Confining the equilibrium size of ¹Σ⁺ in two electrons on charges 3/2, 1/2 and 3/4 (line)

Two electrons move in the continuum around fixed point charges: X(1), X(2) and X(3) lie on a line in that order, with spacing R. In atomic units Ĥ = h₁ + h₂ + 1/r₁₂ + C/R, with h = −∇²/2 − (3/2)/r_X(1) − (1/2)/r_X(2) − (3/4)/r_X(3). Here C/R is the centres' exact repulsion, so C is (3/8)/1 + (3/4)/1 + (9/8)/2 = 1.6875. The point group is C∞v, of whose rotations about the z axis only multiples of 45° are used to sort the states. E(R) is the lowest level in ¹Σ⁺ (totally symmetric). Where is its minimum, with the shape held fixed?

Bounds are rounded outwards (lower ones down, upper ones up), and each chord's constant term comes from its rounded slope. Gaps and the percentage come from the printed numbers, and the gaps are rounded up.

At each size, h is replaced by certified lower bounds on its levels, and 1/r₁₂ by the smaller (Q r₁₂ Q)⁻¹ on a set Q of orbital pairs. That is Bazley's lower bound on E, and it also gives a ρ below the next level. A normalized ψ of K correlated Gaussians gives the upper bound λ, with residual r = (Ĥ − λ)ψ. For a shift c that makes Ĥ + c positive, (Ĥ − E)(Ĥ − ρ)/(Ĥ + c) ≥ 0. This weighted form of Temple's inequality puts E within the gap μ(ρ + c)/(ρ − λ) of λ, for a certified μ ≥ ⟨r|(Ĥ + c)⁻¹|r⟩, rounded up far enough to cover the rounding of λ. An uncertified scan with a small basis locates the well and guides the choice of sizes. At R = 1.47, where ρ = −1.184 and c = 5.853:

K | λ | weighted gap
8 | −1.562 | 0.0274·4.669/0.378 ≤ 0.339
16 | −1.5736 | 0.00679·4.669/0.3896 ≤ 0.0814
32 | −1.5762 | 0.00128·4.669/0.3922 ≤ 0.0153
64 | −1.57675 | 0.000139·4.669/0.39275 ≤ 0.00166
128 | −1.576803 | 1.11×10⁻⁵·4.669/0.392803 ≤ 0.000132
256 | −1.5768070 | 1.13×10⁻⁶·4.669/0.3928070 ≤ 0.0000135

The well's lowest upper bound is U = −1.5768070, at R = 1.47. Other sizes, each with its own c, can do with fewer Gaussians where they lie well above that:

R | Bazley | ρ | K | λ | weighted gap | best lower bound L | seconds
0.5 | −0.8595 | 0.313 | 8 | −0.803 | 0.0317·6.138/1.116 ≤ 0.175 | −0.8595 | 4.9
0.95 | −1.5422 | −0.813 | 32 | −1.50197 | 0.00108·5.011/0.68897 ≤ 0.00786 | −1.50983 | 4.6
1.22 | −1.5972 | −1.051 | 64 | −1.56596 | 0.000140·4.766/0.51496 ≤ 0.00130 | −1.56726 | 8.1
1.35 | −1.6104 | −1.131 | 128 | −1.574770 | 1.12×10⁻⁵·4.819/0.443770 ≤ 0.000122 | −1.574892 | 11
1.415 | −1.6117 | −1.164 | 256 | −1.5764231 | 1.15×10⁻⁶·4.644/0.4124231 ≤ 0.0000130 | −1.5764361 | 32
1.443 | −1.6085 | −1.172 | 256 | −1.5767205 | 1.03×10⁻⁶·4.659/0.4047205 ≤ 0.0000119 | −1.5767324 | 30
1.455 | −1.6083 | −1.178 | 256 | −1.5767819 | 1.20×10⁻⁶·4.663/0.3987819 ≤ 0.0000141 | −1.5767960 | 44
1.47 | −1.6083 | −1.184 | 256 | −1.5768070 | 1.13×10⁻⁶·4.669/0.3928070 ≤ 0.0000135 | −1.5768205 | 36
1.483 | −1.6088 | −1.190 | 256 | −1.5767847 | 1.10×10⁻⁶·4.673/0.3867847 ≤ 0.0000133 | −1.5767980 | 33
1.495 | −1.6084 | −1.194 | 256 | −1.5767296 | 1.25×10⁻⁶·4.678/0.3827296 ≤ 0.0000153 | −1.5767449 | 37
1.52 | −1.6074 | −1.202 | 256 | −1.5765160 | 1.14×10⁻⁶·4.688/0.3745160 ≤ 0.0000143 | −1.5765303 | 39
1.58 | −1.6067 | −1.224 | 256 | −1.5755233 | 1.15×10⁻⁶·4.708/0.3515233 ≤ 0.0000155 | −1.5755388 | 31
1.7 | −1.6025 | −1.260 | 128 | −1.571996 | 1.03×10⁻⁵·4.748/0.311996 ≤ 0.000157 | −1.572153 | 14
1.95 | −1.5966 | −1.320 | 128 | −1.561078 | 1.02×10⁻⁵·4.615/0.241078 ≤ 0.000196 | −1.561274 | 15
2.5 | −1.5697 | −1.380 | 64 | −1.53432 | 0.000114·4.745/0.15432 ≤ 0.00351 | −1.53783 | 7.5
3.5 | −1.5409 | −1.407 | 64 | −1.50078 | 7.43×10⁻⁵·4.911/0.09378 ≤ 0.00390 | −1.50468 | 7.5
5.3 | −1.5291 | −1.418 | 64 | −1.48013 | 1.87×10⁻⁵·5.064/0.06213 ≤ 0.00153 | −1.48166 | 15
8.3 | −1.5103 | −1.408 | 32 | −1.47316 | 5.12×10⁻⁵·5.189/0.06516 ≤ 0.00408 | −1.47724 | 15

Scaling lengths by R turns R²Ĥ into a kinetic energy plus R times a fixed potential, so R²E is concave and lies above its chords. Between sizes a and b, R²(E − U) is therefore at least its own chord less |U|(R − a)(b − R). Give each size with L > U the reach w = R√((L − U)/|U|), rounded down. By Cauchy–Schwarz, E stays above U between two sizes whose reaches add up to more than the step between them:

R | L − U | w | w + next w, against the step
0.5 | 0.7173070 | 0.337 | 0.532 > 0.45
0.95 | 0.0669770 | 0.195 | 0.2899 > 0.27
1.22 | 0.0095470 | 0.0949 | 0.1419 > 0.13
1.35 | 0.0019150 | 0.047 | 0.0687 > 0.065
1.415 | 0.0003709 | 0.0217 | 0.03162 > 0.028
1.443 | 0.0000746 | 0.00992 | 0.01376 > 0.012
1.455 | 0.0000110 | 0.00384 | —
1.47 | −0.0000135 | no reach | —
1.483 | 0.0000090 | 0.00354 | 0.01292 > 0.012
1.495 | 0.0000621 | 0.00938 | 0.02948 > 0.025
1.52 | 0.0002767 | 0.0201 | 0.0649 > 0.06
1.58 | 0.0012682 | 0.0448 | 0.1371 > 0.12
1.7 | 0.0046540 | 0.0923 | 0.2853 > 0.25
1.95 | 0.0155330 | 0.193 | 0.586 > 0.55
2.5 | 0.0389770 | 0.393 | 1.141 > 1
3.5 | 0.0721270 | 0.748 | 2.048 > 1.8
5.3 | 0.0951470 | 1.3 | 3.38 > 3
8.3 | 0.0995670 | 2.08 | —

For small R, uniting the centres and dropping the electrons' repulsion (1s², charge 11/4) gives E ≥ −7.5625 + 1.6875/R, which is at least 0.87 up to R = 0.2. Its reach there is 0.249, and 0.586 > 0.3 joins it to R = 0.5. Over R ≤ 8.3, then, E is lowest between R = 1.455 and 1.483 (±0.95%), which proves a local minimum. The chords there, rounded down to R²E ≥ 3.3776655 − 4.6156578R and 3.4318889 − 4.6525445R, keep E above −1.576851 and −1.576841, so that minimum is in [−1.576851, −1.5768070]. Reaching R = 8.3 from there costs at least 0.0995670. Bazley's bounds alone first exceed U at R = 0.95 and 2.5, going outwards.